Finite-size gap criteria for a qutrit chain with a matrix-product ground state

On an infinite chain with the states |0⟩, |1⟩, |2⟩, Ω has amplitudes ⋯A(s₁)A(s₂)⋯, where
A(0) = [[1,0], [−1,0]]
A(1) = [[1,0], [−1,1]]
A(2) = [[1,1], [0,0]]
In H = Σhᵢ, each h projects 2 adjacent sites on the kernel of their density matrix in Ω. Bound the bulk gap Δ.

All bounds are rounded outwards (lower ones down, upper ones up). The percentage width comes from the printed bounds, as does the percentage after “at least”, which is rounded down.

The entries of A(s₁)A(s₂) give the 2-site states that occur in Ω:
(1,1): |00⟩ + |01⟩ + |02⟩ + |10⟩ + |11⟩ + |12⟩ + |22⟩
(1,2): |02⟩ + |12⟩ + |21⟩ + |22⟩
(2,1): −|00⟩ − |01⟩ − |02⟩ − 2|10⟩ − 2|11⟩ − |12⟩
(2,2): −|02⟩ + |11⟩ − |12⟩
They span 4 of 9 dimensions. Products of length 2 span all 2×2 matrices and 3 sites have exactly 4 zero-energy states. So on any longer stretch those differ only by their end indices, and Ω is the infinite chain's only one. The range of h is the orthogonal complement, spanned by these orthogonal vectors (squared norms in brackets):
φ₁ = |20⟩ (1)
φ₂ = |00⟩ − |01⟩ (2); φ₃ = |02⟩ − |12⟩ (2); φ₄ = |00⟩ + |01⟩ − |10⟩ + |21⟩ − |22⟩ (5); φ₅ = 3|00⟩ + 3|01⟩ − 5|02⟩ + 12|10⟩ − 10|11⟩ − 5|12⟩ + 8|21⟩ + 2|22⟩ (380)

H² is H plus anticommutators, and only those of overlapping terms can be negative. Projectors obey {h₁,h₂} ≥ −c(h₁ + h₂), where c² is the largest eigenvalue x < 1 of h₁h₂. Its distinct blocks with such an x above 0:
On the 27 states connected to |000⟩ h₁ and h₂ have ranks 15 and 15; x = 0.780
So c ≤ 0.884: H² ≥ (1 − 2c)H has coefficient −0.768 and fails.

Finite-size criteria. Let εₘ be the least nonzero level of m consecutive terms. Here ε₅ ≥ 0.0588, so for weights wⱼ the translates of (Σwⱼhⱼ)² sum to at least ε₅(Σwⱼ)²H/5, by Cauchy–Schwarz. That sum counts the products of terms n apart with weight qₙ = Σwⱼwⱼ₊ₙ. Compared with q₁H², it lacks only products of commuting terms, which are ≥ 0, and h² = h bounds its excess.
Knabe's flat weights: w = (1, 1, 1, 1, 1), q = (5, 4, 3, 2, 1), so 4H² + H ≥ (5²/5)·0.0588H, which is empty unless ε₅ > 1/5.
Gosset and Mozgunov's j(m + 1 − j): w = (5, 8, 9, 8, 5), q = (259, 224, 154, 80, 25), so 224H² + 35H ≥ (35²/5)·0.0588H, which is empty unless ε₅ > 1/7.

The transfer map E(X) = ΣA(s)XA(s)ᵀ is [[3,1,1,1], [−2,1,0,0], [−2,0,1,0], [2,−1,−1,1]] on X₁₁,X₁₂,X₂₁,X₂₂. From (x − 1)(x − 3)(x² − 2x + 3) = 0 its top eigenvalue is λ = 3, with left eigenvector L = [[4,1], [1,2]] and right R = [[1,−1], [−1,2]]. The next in modulus is 1.73e^(±0.30πi), so the correlation length is 1.82.

Upper bound. Superpose, with phases zˣ = e^(ikx), the states in which site x has B in place of A, where B(0) = e₁₁ − 2e₂₁, B(1) = −2e₁₂ − 3e₂₁, B(2) = −3e₁₁ − 3e₁₂ − e₂₂ in matrix units eᵢⱼ. A term of H feels only the copies with B under it, and each φ contributes:
φ | N = ⟨φ|BA + zAB⟩ | tr(N†LNR)/‖φ‖²
φ₁ | −ze₁₁ + e₂₁ | 6 − 2 cos k
φ₂ | ze₁₁ + 2ze₁₂ − ze₂₁ − 2ze₂₂ | 10
φ₃ | e₁₁ + e₁₂ + e₂₁ + (1+z)e₂₂ | 6 + 3 cos k
φ₄ | 3e₁₁ + 2ze₂₁ + (−1+2z)e₂₂ | 54/5 − (8/5) cos k
φ₅ | (−1+15z)e₁₁ + (−15+20z)e₁₂ + (15−39z)e₂₁ + (17−39z)e₂₂ | 2443/190 − (1871/190) cos k
The sum 1735/38 − (397/38) cos k, over λ²tr(LR) = 54, is the energy per site: 3073/4104 at k = π/3. Less their component 1/6 along Ω, copies 0,1,2,3 sites apart overlap by 61/12, 239/108, −13/36, −949/972, and the Fourier sum of all overlaps is the squared norm per site, 667/63. So Δ ≤ 0.0708. The single mode Σₓe^(ikx)(Oₓ − ⟨O⟩)Ω with O = |2⟩⟨2| and k = π/3 gives 67/304. Optimizing B on 1, 2, 3, 4, 5 sites (8, 24, 72, 216, 648 parameters, 3 s) gives Δ ≤ 0.0574, 0.0530, 0.0520, 0.0517, 0.0516 at k = 7π/24, 7π/24, 13π/48, 13π/48, 13π/48.

The lower bounds from each length follow, but no length makes a finite-size criterion positive. A semidefinite program also finds a γ for which H² − γH splits into positive m-term pieces and positive distant products, so Δ ≥ γ.
m | largest matrix | εₘ ≥ | unknowns in the program | γ | seconds
2 | 27 | 0.1169 | 11 | fails (≈ −0.30) | <0.01
3 | 81 | 0.0703 | 276 | 0.0192 | 0.07
4 | 243 | 0.0613 | 3003 | 0.0418 | 6
5 | 729 | 0.0588 | – | not run | 0.4

So 0.0418 ≤ Δ ≤ 0.0516, a width of 19% of the upper bound. The level ε₅ exceeds Δ by at least 13%.

Multiplying A(0) by t and rebuilding h gives these brackets, from γ on 3 terms and B on 4 sites:
t | correlation length | Δ
1/3 | 2.08 | 0 to 0.00751
1/2 | 2.05 | 0.00224 to 0.0161
1 | 1.82 | 0.0192 to 0.0517
2 | 0.998 | 0.0740 to 0.118
3 | 0.618 | 0.134 to 0.163